Testing seven moments of three qubits

X, Y, Z are Pauli matrices. Does any state have these means?
  (a) ⟨X₁⟩ = 0.2, ⟨Y₂Y₃⟩ = −0.4, ⟨Z₁X₂⟩ = −0.1, ⟨Z₁Z₃⟩ = 0.2, ⟨Z₂X₃⟩ = −1, ⟨X₁Z₂X₃⟩ = −0.5, ⟨Y₁Y₂X₃⟩ = 0.4
  (b) ⟨X₁⟩ = −0.2, ⟨Y₂Y₃⟩ = 0.2, ⟨Z₁X₂⟩ = −0.4, ⟨Z₁Z₃⟩ = −0.8, ⟨Z₂X₃⟩ = 0.4, ⟨X₁Z₂X₃⟩ = 0.4, ⟨Y₁Y₂X₃⟩ = −0.8
  (c) ⟨X₁⟩ = 0, ⟨Y₂Y₃⟩ = 0.1, ⟨Z₁X₂⟩ = −0.5, ⟨Z₁Z₃⟩ = −0.4, ⟨Z₂X₃⟩ = 0.8, ⟨X₁Z₂X₃⟩ = 0, ⟨Y₁Y₂X₃⟩ = 0.5
  (d) ⟨X₁⟩ = −0.5, ⟨Y₂Y₃⟩ = −0.4, ⟨Z₁X₂⟩ = 0.2, ⟨Z₁Z₃⟩ = 0.3, ⟨Z₂X₃⟩ = 0.3, ⟨X₁Z₂X₃⟩ = −0.5, ⟨Y₁Y₂X₃⟩ = 0.7

(a) For A = x₁·Z₁Z₂ + x₂·iY₁Z₂ + x₃·Z₁X₃ + x₄·X₂X₃ + x₅·Z₂Z₃ with real x, every state has ⟨A†A⟩ = xᵀMx ≥ 0. Here Mᵢⱼ is the real part of ⟨Oᵢ†Oⱼ⟩, for the operators O in A:
  M₁₁ = 1; M₁₂ = ⟨X₁⟩; M₁₃ = ⟨Z₂X₃⟩; M₁₄ = 0; M₁₅ = ⟨Z₁Z₃⟩
  M₂₂ = 1; M₂₃ = ⟨X₁Z₂X₃⟩; M₂₄ = ⟨Y₁Y₂X₃⟩; M₂₅ = 0
  M₃₃ = 1; M₃₄ = ⟨Z₁X₂⟩; M₃₅ = 0
  M₄₄ = 1; M₄₅ = −⟨Y₂Y₃⟩
  M₅₅ = 1
With the given numbers, M = [[1, 0.2, −1, 0, 0.2], [0.2, 1, −0.5, 0.4, 0], [−1, −0.5, 1, −0.1, 0], [0, 0.4, −0.1, 1, 0.4], [0.2, 0, 0, 0.4, 1]]. No principal 2 × 2 minor is negative. Completing squares,
  10xᵀMx = (2/5)(x₁ + 2x₄ + 5x₅)² + (1/10)(2x₁ + 10x₂ − 5x₃ + 4x₄)² + (1/30)(−18x₁ + 15x₃ + 2x₄)² + (1/375)(−3x₁ + 50x₄)² − (203/125)x₁².

The squared forms are independent, so a negative coefficient makes xᵀMx negative for some x, and no state has these means. For example, A = 2Z₁Z₂ + iY₁Z₂ + 2Z₁X₃ demands 9 + 4⟨X₁⟩ + 8⟨Z₂X₃⟩ + 4⟨X₁Z₂X₃⟩ ≥ 0, but 9 + 4·0.2 + 8·(−1) + 4·(−0.5) = −0.2.

(b) With the given numbers, M = [[1, −0.2, 0.4, 0, −0.8], [−0.2, 1, 0.4, −0.8, 0], [0.4, 0.4, 1, −0.4, 0], [0, −0.8, −0.4, 1, −0.2], [−0.8, 0, 0, −0.2, 1]]. Completing squares,
  5xᵀMx = (1/5)(−4x₁ − x₄ + 5x₅)² + (1/5)(−x₁ + 5x₂ + 2x₃ − 4x₄)² + (2/5)(2x₁ + 3x₃ − 2x₄)² + (1/15)(3x₃ + 10x₄)² − (20/3)x₄².

No state has these means: A = 2Z₁Z₂ + 2iY₁Z₂ − Z₁X₃ + X₂X₃ + 2Z₂Z₃ demands 14 + 8⟨X₁⟩ − 4⟨Z₂X₃⟩ + 8⟨Z₁Z₃⟩ − 4⟨X₁Z₂X₃⟩ + 4⟨Y₁Y₂X₃⟩ − 2⟨Z₁X₂⟩ − 4⟨Y₂Y₃⟩ ≥ 0, but 14 + 8·(−0.2) − 4·0.4 + 8·(−0.8) − 4·0.4 + 4·(−0.8) − 2·(−0.4) − 4·0.2 = −0.4.

(c) With the given numbers, M = [[1, 0, 0.8, 0, −0.4], [0, 1, 0, 0.5, 0], [0.8, 0, 1, −0.5, 0], [0, 0.5, −0.5, 1, −0.1], [−0.4, 0, 0, −0.1, 1]]. Completing squares,
  10xᵀMx = (5/2)(2x₂ + x₄)² + (2/5)(5x₁ + 4x₃ − 2x₅)² + (1/30)(−10x₃ + 15x₄ − 2x₅)² + (1/15)(2x₃ + 19x₅)² − (79/5)x₅².

No state has these means: A = 3Z₁Z₂ + iY₁Z₂ − 3Z₁X₃ − 2X₂X₃ + Z₂Z₃ demands 24 + 6⟨X₁⟩ − 18⟨Z₂X₃⟩ + 6⟨Z₁Z₃⟩ − 6⟨X₁Z₂X₃⟩ − 4⟨Y₁Y₂X₃⟩ + 12⟨Z₁X₂⟩ + 4⟨Y₂Y₃⟩ ≥ 0, but 24 − 18·0.8 + 6·(−0.4) − 4·0.5 + 12·(−0.5) + 4·0.1 = −0.4.

(d) With the given numbers, M = [[1, −0.5, 0.3, 0, 0.3], [−0.5, 1, −0.5, 0.7, 0], [0.3, −0.5, 1, 0.2, 0], [0, 0.7, 0.2, 1, 0.4], [0.3, 0, 0, 0.4, 1]]. Completing squares,
  10xᵀMx = (1/10)(3x₁ + 4x₄ + 10x₅)² + (1/10)(−5x₁ + 10x₂ − 5x₃ + 7x₄)² + (1/30)(x₁ + 15x₃ + 11x₄)² + (1/5910)(197x₁ + 58x₄)² − (1086/985)x₄².

No state has these means: A = Z₁Z₂ + 3iY₁Z₂ + 2Z₁X₃ − 3X₂X₃ + Z₂Z₃ demands 24 + 6⟨X₁⟩ + 4⟨Z₂X₃⟩ + 2⟨Z₁Z₃⟩ + 12⟨X₁Z₂X₃⟩ − 18⟨Y₁Y₂X₃⟩ − 12⟨Z₁X₂⟩ + 6⟨Y₂Y₃⟩ ≥ 0, but 24 + 6·(−0.5) + 4·0.3 + 2·0.3 + 12·(−0.5) − 18·0.7 − 12·0.2 + 6·(−0.4) = −0.6.